Exactly solvable pieces for the spin-1/2 Heisenberg model on the doubled tungsten carbide net, J = (2/3, 1)

Spins 1/2 sit on the infinite doubled tungsten carbide net (two copies, or layers, joined site by site). Its 3D cell has four sites (A1 to A4), and A3(−1,0,0) is A3 shifted by (−1,0,0) cells. Each cell's 14 bonds form two symmetry classes:
class 1, J₁ = 2/3: A1–A3, A1–A3(−1,0,0), A1–A3(0,1,0), A1–A3(0,0,1), A1–A3(−1,0,1), A1–A3(0,1,1), A2–A4, A2–A4(−1,0,0), A2–A4(0,1,0), A2–A4(0,0,1), A2–A4(−1,0,1), A2–A4(0,1,1) (in a layer, making separate nets)
class 2, J₂ = 1: A1–A2, A3–A4 (rungs, making dimers)
H = Σ J Sᵢ·Sⱼ counts each bond once, with ħ = 1. Bound the ground-state energy per site, e.

Decimal bounds are rounded outwards (lower ones down, upper ones up). Gaps and percentages come from the printed numbers.

Let cₖ be the mean of ⟨S·S⟩ over class k. The classes have 3 and 1/2 bonds per site, so e = 2c₁ + (1/2)c₂. An operator inequality on a small piece, averaged over its symmetry copies, constrains c₁ and c₂ in any state. Minimizing e under such constraints gives a lower bound. A piece's sites are numbered as listed, and a sum of spins shares its letter with its quantum number.

Single bonds allow −3/4 ≤ c₁, c₂ ≤ 1/4, so e ≥ −15/8, with the optimum c = (−3/4, −3/4).

Stars.
(a) On the four-arm star {A1, A2, A3, A3(−1,0,0), A3(0,1,0)}, K = S₂+S₃+S₄+S₅ and T = S₁+K give S₁·K = (1/2)T(T+1) − (1/2)K(K+1) − 3/8, with minimum −3/2 at (K, T) = (2, 3/2) (next −1 at (1, 1/2), then 0 at (0, 1/2)). Its bonds 1–3, 1–4, 1–5 (class 1) and 1–2 (class 2) give 3c₁ + c₂ ≥ −3/2, which the last optimum's −3 violates.
(b) On the seven-arm star {A1, A2, A3, A3(−1,0,0), A3(0,1,0), A3(0,0,1), A3(−1,0,1), A3(0,1,1)}, K = S₂+…+S₈ and T = S₁+K give S₁·K = (1/2)T(T+1) − (1/2)K(K+1) − 3/8, with minimum −9/4 at (K, T) = (7/2, 3) (next −7/4 at (5/2, 2), then −5/4 at (3/2, 1)). Its bonds 1–3, 1–4, 1–5, 1–6, 1–7, 1–8 (class 1) and 1–2 (class 2) give 6c₁ + c₂ ≥ −9/4, which the last optimum's −21/4 violates.
By (a) and (b), e = (1/3)(3c₁ + c₂) + (1/6)(6c₁ + c₂) ≥ −1/2 − 3/8 = −7/8, now at c = (−1/4, −3/4).

Complete multipartite pieces.
(c) On the square {A1, A4, A2, A3} (opposite corners first), K = S₁+S₂, L = S₃+S₄ and T = K+L give K·L = (1/2)T(T+1) − (1/2)L(L+1) − (1/2)K(K+1), with minimum −2 at (K, L, T) = (1, 1, 0) (next −1 at (1, 1, 1)). Its bonds 1–4, 2–3 (class 1) and 1–3, 2–4 (class 2) give 2c₁ + 2c₂ ≥ −2, which the last optimum's −2 just meets.
They gain nothing, as c = (−1/4, −3/4) still satisfies both inequalities kept for these pieces. The other is 6c₁ ≥ −5/2, from equal weights on the complete bipartite graph of 2 + 3 sites {A1, A1(0,0,1), A3(0,0,1), A3(−1,0,1), A3(0,1,1)}.

Trial states give upper bounds.
Put A2 and A3 down and A1 and A4 up in every cell. Then 12 of 12 and 2 of 2 bonds are antiparallel, so c = (−1/4, −1/4) and e ≤ −5/8 = −0.625.
On each antiparallel bond, with i up and j down, now apply exp(−2iθ SˣᵢSʸⱼ), and write s = sin θ, u = cos θ. These gates commute, and a partner of spin S shortens a site's mean spin by u^(2S). Summing 2S over a site's partners gives m = 7. With g = uᵐ⁻¹, a gated bond's ⟨S·S⟩ is multiplied by gᵢgⱼ + s(gᵢ + gⱼ):
  c₁ = −(1/4)u¹² − (1/2)su⁶
  c₂ = −(1/4)u¹² − (1/2)su⁶
At s = 0.15, c ≈ (−0.28814, −0.28814) and e ≤ −0.7203.

Each row keeps the pieces above it, except in the last column. Gaps run from the exact fractions above to the −0.7203 of the gated state, relative to its magnitude.
pieces added | inequalities kept for these pieces (the strongest for each left side) | e ≥ | gap | e ≥ from these and single bonds
single bonds | 4 | −1.8750 | 160% | −1.8750
stars | 5 | −0.8750 | 21% | −0.8750
complete multipartite pieces | 2 | −0.8750 | 21% | −1.1250
The last column also rests on:
  for complete multipartite pieces, e = (1/4)(2c₁ + 2c₂) + (1/4)(6c₁) ≥ −1/2 − 5/8 = −9/8
Of the inequalities kept in all rows together, three aren't printed above, as no bound in the table needs them.

So −0.8750 ≤ e ≤ −0.7203. The gated state leaves slack 0.3474 in (a) and 0.2330 in (b). Multiplied by 1/3 and 1/6, that is 75% and 25% of the gap of 0.1547. With e ≤ −0.7203, single bonds and the lettered inequalities force −0.405 ≤ c₁ ≤ −0.172; c₂ ≤ 0.179.

Varying J₁ alone also uses:
  6c₁ ≥ −2, from equal weights on the six-arm star {A1, A3, A3(−1,0,0), A3(0,1,0), A3(0,0,1), A3(−1,0,1), A3(0,1,1)}
The bound is then a broken line:
J₁ | optimal c | e ≥
0 to 1 | (−1/4, −3/4) | −3/8 − (3/4)J₁
1 to 2 | (−1/3, −1/4) | −1/8 − J₁